Building a superpotential for a power plus a logarithm in four dimensions, one function at a time

In the continuum in four dimensions, H = −∇² + V(r) (ħ = 1, mass ½), with V(r) = ln r − 4/r. Bound the lowest level E with ℓ = 0 and with ℓ = 2 by factorizing H. Errors are relative to the kinetic energy.

Bounds are rounded outwards (lower ones down, upper ones up). Errors come from the printed numbers, unless stated otherwise.

For ℓ = 0 and any φ(r), let A = d/dr − 3/(2r) + φ. On reduced radial functions H = A†A + L, where L = V + φ′ + 3φ/r − φ², so E ≥ inf L (Barta), as A†A ≥ 0. If the solution of Au = 0 has a finite norm and energy, it gives the upper bound ⟨L⟩. Maximizing inf L is a convex problem. Of 27 candidate terms, each step adds the one that does best and can be rounded and proved in interval arithmetic, with near ties going to the shorter formula. A few of the others, picked by rank, are compared with it, using unrounded and uncertified optima. The tables give each step's bounds, L at a few radii, and the time to round and prove the lower bound. Errors are measured from the middle of the node count's interval.

1. Alone, a constant leaves an error of 5.9%. Using 1/(5 + r) instead would make it 2.8 times as large, and using e^(−0.2r) instead would make it 3.1 times as large. With φ = 1.64, L = 0.92/r − 2.6896 + ln r ≥ −1.78, tightest at r ≈ 0.92. Here u = r^(3/2) exp(−1.64r).
2. Adding 1/(2 + r) removes 97% of the error. That gain would be 95% as large with r/√(4 + r²), 86% with r e^(−0.04r²) and under 1% with 1/r. With φ = 2.05 − 1.279/(2 + r), L = 2.15/r − 4.2025 + ln r − 3.837/(r(2 + r)) + 5.2439/(2 + r) − 0.356841/(2 + r)² ≥ −1.6261, tightest at r ≈ 0.57 and 1.8. Here u = r^(3/2) (2 + r)^(1.279) exp(−2.05r).
3. Adding e^(−5r) removes 74% of the error. That gain would be 94% as large with r/√(4 + r²), 35% with r/(0.04 + r²) and under 1% with 1/r. With φ = 2.044 − 1.2679/(2 + r) − 0.052e^(−5r), L = 2.132/r − 4.177936 + ln r − 3.8037/(r(2 + r)) + 5.1831752/(2 + r) − 0.33967041/(2 + r)² − 0.156e^(−5r)/r + 0.472576e^(−5r) − 0.1318616e^(−5r)/(2 + r) − 0.002704e^(−10r) ≥ −1.6224, tightest at r ≈ 0.24, 0.59 and 1.4.
4. Adding r e^(−0.25r²) removes 49% of the error. That gain would be 83% as large with r/(4 + r²). With φ = 2.058 − 1.295/(2 + r) − 0.054e^(−5r) − 0.00578r e^(−0.25r²), φ′ = 1.295/(2 + r)² + 0.27e^(−5r) + 0.00289(r² − 2)e^(−0.25r²) and L ≥ −1.62176, tightest at r ≈ 0.69 and 1.9.
5. Adding 1/(0.2 + r) removes 74% of the error. That gain would be 93% as large with r e^(−0.04r²). With φ = 2.052 − 1.22/(2 + r) − 0.009e^(−5r) − 0.01175r e^(−0.25r²) − 0.017594/(0.2 + r), φ′ = 1.22/(2 + r)² + 0.045e^(−5r) + 0.005875(r² − 2)e^(−0.25r²) + 0.43985/(1 + 5r)² and L ≥ −1.62126, tightest at r ≈ 0.45, 1.0 and 2.0.

A validated node count gives −1.62108405 < E < −1.62108404, with a kinetic energy near 2.68.
step | lower | error | upper | error | L(0.2) | L(0.63) | L(1.1) | L(1.8) | L(3) | time
1 | −1.78 | 5.9% | −1.6154 | 0.21% | 0.30 | −1.69 | −1.76 | −1.59 | −1.28 | 5 ms
2 | −1.6261 | 0.19% | −1.621066 | 0.00067% | −1.473 | −1.6253 | −1.6234 | −1.6260 | −1.6085 | 30 ms
3 | −1.6224 | 0.049% | −1.6210765 | 0.00028% | −1.6218 | −1.6223 | −1.6221 | −1.6213 | −1.5992 | 80 ms
4 | −1.62176 | 0.025% | −1.6210828 | 0.000046% | −1.62058 | −1.62168 | −1.62120 | −1.62175 | −1.61344 | 0.1 s
5 | −1.62126 | 0.0066% | −1.62108335 | 0.000026% | −1.62099 | −1.62122 | −1.62125 | −1.62122 | −1.61671 | 0.2 s

Refitting without one term multiplies the final unrounded error by 1100 (a constant), 77 (1/(2 + r)), 1.2 (e^(−5r)), 6.4 (r e^(−0.25r²)) and 4.0 (1/(0.2 + r)). At step 2 the dual optimum (uncertified), the lowest-energy distribution that these terms can't rule out, puts probabilities 0.45 and 0.55 at r ≈ 0.584 and 1.71. Its ⟨r⟩ ≈ 1.20 and ⟨V⟩ ≈ −4.32 compare with the true 1.20 and −4.30.

For ℓ = 2, L = V + φ′ + 7φ/r − φ².

1. Alone, a constant leaves an error of 5.8%. Using 1/(10 + r) instead would make it 2.2 times as large, and using e^(−0.1r) instead would make it 2.6 times as large. With φ = 1.05, L = 3.35/r − 1.1025 + ln r ≥ 1.106, tightest at r ≈ 3.4. Here u = r^(7/2) exp(−1.05r).
2. Adding 1/(5 + r) removes 99% of the error. That gain would be 99% as large with e^(−0.2r). With φ = 1.56 − 31/(7(5 + r)), L = 6.92/r − 2.4336 + ln r − 31/(r(5 + r)) + 2418/(175(5 + r)) − 744/(49(5 + r)²) ≥ 1.16926, tightest at r ≈ 2.0 and 4.3. Here u = r^(7/2) (5 + r)^(31/7) exp(−1.56r).
3. Adding r/√(25 + r²) removes 80% of the error. That gain would be 48% as large with r e^(−0.25r²). With φ = 1.86 − 6.017/(5 + r) − 0.19674r/√(25 + r²), L = 9.02/r − 3.4596 + ln r − 1.57392/√(25 + r²) + 0.7318728r/√(25 + r²) − 42.119/(r(5 + r)) + 22.38324/(5 + r) − 0.0387066276r²/(25 + r²) − 2.36756916r/((5 + r)√(25 + r²)) − 30.187289/(5 + r)² + 0.19674r²/(25 + r²)^(3/2) ≥ 1.16998, tightest at r ≈ 2.7 and 5.1.

A validated node count gives 1.17015898 < E < 1.17015900, with a kinetic energy near 1.10.
step | lower | error | upper | error | L(1) | L(2.5) | L(3.6) | L(5) | L(7) | time
1 | 1.106 | 5.8% | 1.1763 | 0.56% | 2.248 | 1.154 | 1.109 | 1.177 | 1.322 | 6 ms
2 | 1.16926 | 0.082% | 1.1701639 | 0.00045% | 1.2008 | 1.16971 | 1.16961 | 1.16972 | 1.17782 | 30 ms
3 | 1.16998 | 0.016% | 1.17015938 | 0.000035% | 1.1900 | 1.16999 | 1.17001 | 1.16998 | 1.17065 | 80 ms

At step 3 the dual optimum (uncertified), the lowest-energy distribution that these terms can't rule out, puts probabilities 0.567 and 0.433 at r ≈ 2.62 and 5.28. Its ⟨r⟩ ≈ 3.77 and ⟨V⟩ ≈ 0.0729 compare with the true 3.75 and 0.0730.

These factorizations alone put the excitation energy between 2.79106 and 2.79142.